Rabi-coupled bosons on the triangular lattice at filling 1

Each site of the infinite triangular lattice holds any number of bosons a and b, with n = n_a + n_b. A site has 6 neighbours.
H = −Σ_⟨ij⟩ K_ij + Σ u_i, with K_ij = a_i†a_j + b_i†b_j + h.c. and u = 5n_a(n_a − 1) + 5n_b(n_b − 1) − (a†b + b†a).
Bound e, the lowest energy per site at mean density ⟨n⟩ = 1.

Bounds and percentage ranges are rounded outwards (lower ends down, upper ends up). Gaps and other percentages come from the printed numbers.

Anderson's bound writes H as a sum of overlapping cluster Hamiltonians h, each at least its lowest level. A chemical potential handles the density: replacing u by v = u + 3.4n shifts e by 3.4. Each h conserves N = Σ n, so small N can be diagonalized (levels at or near the minimum are rounded down, to certified floors). For the tail of large N, h is bounded by a sum of one-site floors, since ±K_ij ≤ n_i + n_j, and minimizing over the composition, with a†b + b†a ≤ n, gives u ≥ (5/2)n² − 6n.
A bond has h = −K₁₂ + (1/6)(v₁ + v₂). On |b, b⟩, |a, b⟩, |a, a⟩, |b², 0⟩, |ab, 0⟩, |a², 0⟩ (symmetrized) it is [17/15, −(1/6)√2, 0, −2, 0, 0; −(1/6)√2, 17/15, −(1/6)√2, 0, −2, 0; 0, −(1/6)√2, 17/15, 0, 0, −2; −2, 0, 0, 2.8, −(1/6)√2, 0; 0, −2, 0, −(1/6)√2, 17/15, −(1/6)√2; 0, 0, −2, 0, −(1/6)√2, 2.8]. For N = 0…6 the lowest levels are 0, −0.6, −1.0011, −0.999, −0.688, 0.077, 1.204. For whole n the floor is (5/12)n² − (43/30)n ≥ n − 3.55 on each end, so h ≥ N − 7.1, which is at least −0.1 from N = 7 on. So e ≥ −3.4 + 3 × (−1.0011) ≥ −6.404.

Trial states bound e from above. The best Gutzwiller product of one-site states that was found has probabilities P(0), P(1), … ≈ 0.291, 0.458, 0.213, 0.035, 0.003, <0.001, … with |⟨a⟩| = 0.68 and |⟨b⟩| = 0.68. From its unrounded amplitudes, on-site energy 0.0689 and hopping −5.5006 give e ≤ −5.431. Products of clusters of 2 sites, holding 1/6 of the bonds, give −5.440.

In the table, a cluster's bonds first have equal weights within a class, each with its share of its ends. Then each u, n and bond gets its own weight. The chemical potential is optimized for every entry. Sectors up to the listed N are certified one by one, on symmetric states, which hold the lowest level by Perron–Frobenius. Gaps from the reweighted bounds to −5.440 are relative to T = 5.50, the size of the hopping energy in the cluster product.
clusters | sites | N ≤ | states in the largest sector | e ≥ (equal) | e ≥ (reweighted) | gap | seconds
bonds | 2 | 18 | 670 | −6.404 | −6.404 | 18% | 0.2
pairs of adjacent bonds | 3 | 11 | 2240 | −6.010 | −6.005 | 10% | 0.4
triangles | 3 | 11 | 784 | −5.990 | −5.990 | 10% | 0.2
two triangles on one bond | 4 | 14 | 31008 | −5.847 | −5.844 | 7.3% | 7

For the two triangles on one bond, leaving the weights of n, of u or of the bonds unoptimized gives −5.845, −5.847 or −5.846. With all weights free, also making equivalent sites agree on every P(n) up to n = 4 gives −5.843. At the reweighted optimum (−5.844) the 4-site cluster has N = 4, and P(n) ≈ 0.266, 0.492, 0.219, 0.023, <0.001, … on a site of degree 3, against 0.291, 0.459, 0.213, 0.035, 0.002, <0.001, … in the cluster product. Thus −5.843 ≤ e ≤ −5.440, and the Gutzwiller bound is too high by 0.16% to 7.5% of T.

With the hopping scaled by s, using reweighted triangles:
s | e ≥ | Gutzwiller e ≤
1/4 | −1.858 | −1.630
1/2 | −3.169 | −2.791
3/4 | −4.561 | −4.078
5/4 | −7.441 | −6.823
3/2 | −8.905 | −8.238
2 | −11.855 | −11.116
As e is concave in s, the true hopping energy at s = 1 is at least (−11.855 + 5.44)/1 = −6.415 and at most (−5.44 + 1.858)/0.75 = −4.776.